Temple's inequality for a three-term power-law potential in three dimensions

(a) A particle in three dimensions has H = −∇² + V with V = r³/2 + r²/4 − 6/r (ħ²/2m = 1). E₀ is its lowest energy with angular momentum ℓ = 1. Enclose E₀ from the mean and variance of H in simple states, with a proved bound on the next level.
(b) As in (a), with V = r³ + r²/4 − 6/r.
(c) As in (a), with V = 2r³ + r²/4 − 6/r.

Bounds are rounded outwards (lower ones down, upper ones up), ρ is rounded down, and energy variances are rounded up. Gaps and percentages come from the rounded numbers as printed.

(a) Writing ψ = rYf(r), with Y a spherical harmonic, makes f a radial function in 5 dimensions, with ∇²f = f″ + 4f′/r and weight r⁴.

Let E₁ be the next level in this sector. The isotonic potential V₀ = 49r²/25 − 44/(25r²) has levels eₙ = (7/5)(4n + 17/5). Since
  r²(V − V₀ + 17/3) = r⁵/2 − 171r⁴/100 + 17r²/3 − 6r + 44/25 = (r − 2/3)²[(r − 2)²(r/2 + 287/300) + 31r/150 + 2/15] + r³/150 + 7r²/675 ≥ 0
min–max gives E₁ ≥ 259/25 − 17/3 = 352/75.

If E₁ ≥ ρ, then (H − E₀)(H − ρ) ≥ 0, so a state of mean energy η < ρ and variance σ² gives Temple's bounds η − σ²/(ρ − η) ≤ E₀ ≤ η. Take ρ = 14/3.

For f = (1 + 2r)φ with φ = e^(−3r), Hf = (r⁴ + r³ + r²/4 − 18r + 15 − 2/r)φ. Averaging over the normalized φ², ⟨rⁿ⁺¹⟩/⟨rⁿ⟩ = (n + 5)/6, so ⟨1/r²⟩ = 3, ⟨1/r⟩ = 3/2, ⟨r⟩ = 5/6, ⟨r²⟩ = 5/6, ⟨r³⟩ = 35/36, ⟨r⁴⟩ = 35/27, ⟨r⁵⟩ = 35/18, ⟨r⁶⟩ = 175/54, ⟨r⁷⟩ = 1925/324 and ⟨r⁸⟩ = 1925/162. Then
  ‖f‖² = ⟨4r² + 4r + 1⟩ = 10/3 + 10/3 + 1 = 23/3
  (f, Hf) = ⟨2r⁵ + 3r⁴ + 3r³/2 − 143r²/4 + 12r + 11 − 2/r⟩ = 35/9 + 35/9 + 35/24 − 715/24 + 10 + 11 − 3 = −23/9
  ‖Hf‖² = ⟨r⁸ + 2r⁷ + 3r⁶/2 − 71r⁵/2 − 95r⁴/16 + 17r³ + 655r²/2 − 541r + 297 − 60/r + 4/r²⟩ = 1925/162 + 1925/162 + 175/36 − 2485/36 − 3325/432 + 595/36 + 3275/12 − 2705/6 + 297 − 90 + 12 = 12329/1296
so η = (−23/9)/(23/3) = −1/3 and σ² = (12329/1296)/(23/3) − (1/3)² < 1.13. Thus E₀ ≥ −1/3 − 1.13/(14/3 + 1/3) = −839/1500 > −0.560.

So −0.560 ≤ E₀ ≤ −0.333, a gap of 4.6% of the kinetic energy (4.95). Numerically (uncertified) E₀ ≈ −0.4195. On the same scale the lower bound misses it by 2.8%, and the upper by 1.7%. Weinstein's η − σ, which is first order in σ, gives only E₀ ≥ −1.397 for this state.

(b) The isotonic potential V₀ = 49r²/16 − 27/(16r²) has levels eₙ = (7/4)(4n + 7/2). Since
  r²(V − V₀ + 25/4) = r⁵ − 45r⁴/16 + 25r²/4 − 6r + 27/16 = (r − 3/2)²[(r − 2/3)²(r + 359/384) + (75/128)(r − 34/45)²] + r²/64 + 3r/64 ≥ 0
min–max gives E₁ ≥ 105/8 − 25/4 = 55/8.

Take ρ = 55/8.

For f = φ = e^(−5r/2), (H + 25/4)f = (r³ + r²/4 + 4/r)φ. Averaging over the normalized φ², ⟨rⁿ⁺¹⟩/⟨rⁿ⟩ = (n + 5)/5, so ⟨1/r²⟩ = 25/12, ⟨1/r⟩ = 5/4, ⟨r⟩ = 1, ⟨r²⟩ = 6/5, ⟨r³⟩ = 42/25, ⟨r⁴⟩ = 336/125, ⟨r⁵⟩ = 3024/625 and ⟨r⁶⟩ = 6048/625. Then
  (f, (H + 25/4)f) = ⟨r³ + r²/4 + 4/r⟩ = 42/25 + 3/10 + 5 = 349/50
  ‖(H + 25/4)f‖² = ⟨r⁶ + r⁵/2 + r⁴/16 + 8r² + 2r + 16/r²⟩ = 6048/625 + 1512/625 + 21/125 + 48/5 + 2 + 100/3 = 21449/375
so η = −25/4 + 349/50 = 73/100 and σ² = 21449/375 − (349/50)² < 8.48. Thus E₀ ≥ 73/100 − 8.48/(55/8 − 73/100) > −0.65.

For f = (1 + 2r)φ with φ = e^(−3r), (H − 1)f = (2r⁴ + 3r³/2 + r²/4 − 20r + 14 − 2/r)φ. Averaging over the normalized φ², ⟨rⁿ⁺¹⟩/⟨rⁿ⟩ = (n + 5)/6, so ⟨1/r²⟩ = 3, ⟨1/r⟩ = 3/2, ⟨r⟩ = 5/6, ⟨r²⟩ = 5/6, ⟨r³⟩ = 35/36, ⟨r⁴⟩ = 35/27, ⟨r⁵⟩ = 35/18, ⟨r⁶⟩ = 175/54, ⟨r⁷⟩ = 1925/324 and ⟨r⁸⟩ = 1925/162. Then
  ‖f‖² = ⟨4r² + 4r + 1⟩ = 10/3 + 10/3 + 1 = 23/3
  (f, (H − 1)f) = ⟨4r⁵ + 5r⁴ + 2r³ − 159r²/4 + 8r + 10 − 2/r⟩ = 70/9 + 175/27 + 35/18 − 265/8 + 20/3 + 10 − 3 = −703/216
  ‖(H − 1)f‖² = ⟨4r⁸ + 6r⁷ + 13r⁶/4 − 317r⁵/4 − 63r⁴/16 + 24r³ + 401r² − 561r + 276 − 56/r + 4/r²⟩ = 3850/81 + 1925/54 + 2275/216 − 11095/72 − 245/48 + 70/3 + 2005/6 − 935/2 + 276 − 84 + 12 = 36949/1296
so η = 1 + (−703/216)/(23/3) = 953/1656 and σ² = (36949/1296)/(23/3) − (703/1656)² < 3.54. Thus E₀ ≥ 953/1656 − 3.54/(55/8 − 953/1656) > 0.01.

So 0.01 ≤ E₀ ≤ 0.58, a gap of 9.7% of the kinetic energy (5.86). Numerically (uncertified) E₀ ≈ 0.345. On the same scale the lower bounds −0.65 and 0.01 miss it by 17% and 5.7%, and the upper bounds 0.73 and 0.58 by 6.6% and 4.0%. Weinstein's η − σ, which is first order in σ, gives only E₀ ≥ −1.31 for the last state.

(c) The isotonic potential V₀ = 81r²/16 − 5/(4r²) has levels eₙ = (9/4)(4n + 4). Since
  r²(V − V₀ + 65/8) = 2r⁵ − 77r⁴/16 + 65r²/8 − 6r + 5/4 = (r − 1/2)²[(r − 3/2)²(2r + 67/144) + (49/18)(r − 33/28)²] + (11/16)(r − 1/4)² ≥ 0
min–max gives E₁ ≥ 18 − 65/8 = 79/8.

Take ρ = 79/8.

For f = φ = e^(−3r), (H + 9)f = (2r³ + r²/4 + 6/r)φ. Averaging over the normalized φ², ⟨rⁿ⁺¹⟩/⟨rⁿ⟩ = (n + 5)/6, so ⟨1/r²⟩ = 3, ⟨1/r⟩ = 3/2, ⟨r⟩ = 5/6, ⟨r²⟩ = 5/6, ⟨r³⟩ = 35/36, ⟨r⁴⟩ = 35/27, ⟨r⁵⟩ = 35/18 and ⟨r⁶⟩ = 175/54. Then
  (f, (H + 9)f) = ⟨2r³ + r²/4 + 6/r⟩ = 35/18 + 5/24 + 9 = 803/72
  ‖(H + 9)f‖² = ⟨4r⁶ + r⁵ + r⁴/16 + 24r² + 3r + 36/r²⟩ = 350/27 + 35/18 + 35/432 + 20 + 5/2 + 108 = 62851/432
so η = −9 + 803/72 = 155/72 and σ² = 62851/432 − (803/72)² < 21.2. Thus E₀ ≥ 155/72 − 21.2/(79/8 − 155/72) > −0.60.

So −0.60 ≤ E₀ ≤ 2.16, a gap of 39% of the kinetic energy (7.11). Numerically (uncertified) E₀ ≈ 1.487. On the same scale the lower bound misses it by 29%, and the upper by 9.5%. Weinstein's η − σ, which is first order in σ, gives only E₀ ≥ −2.46 for this state.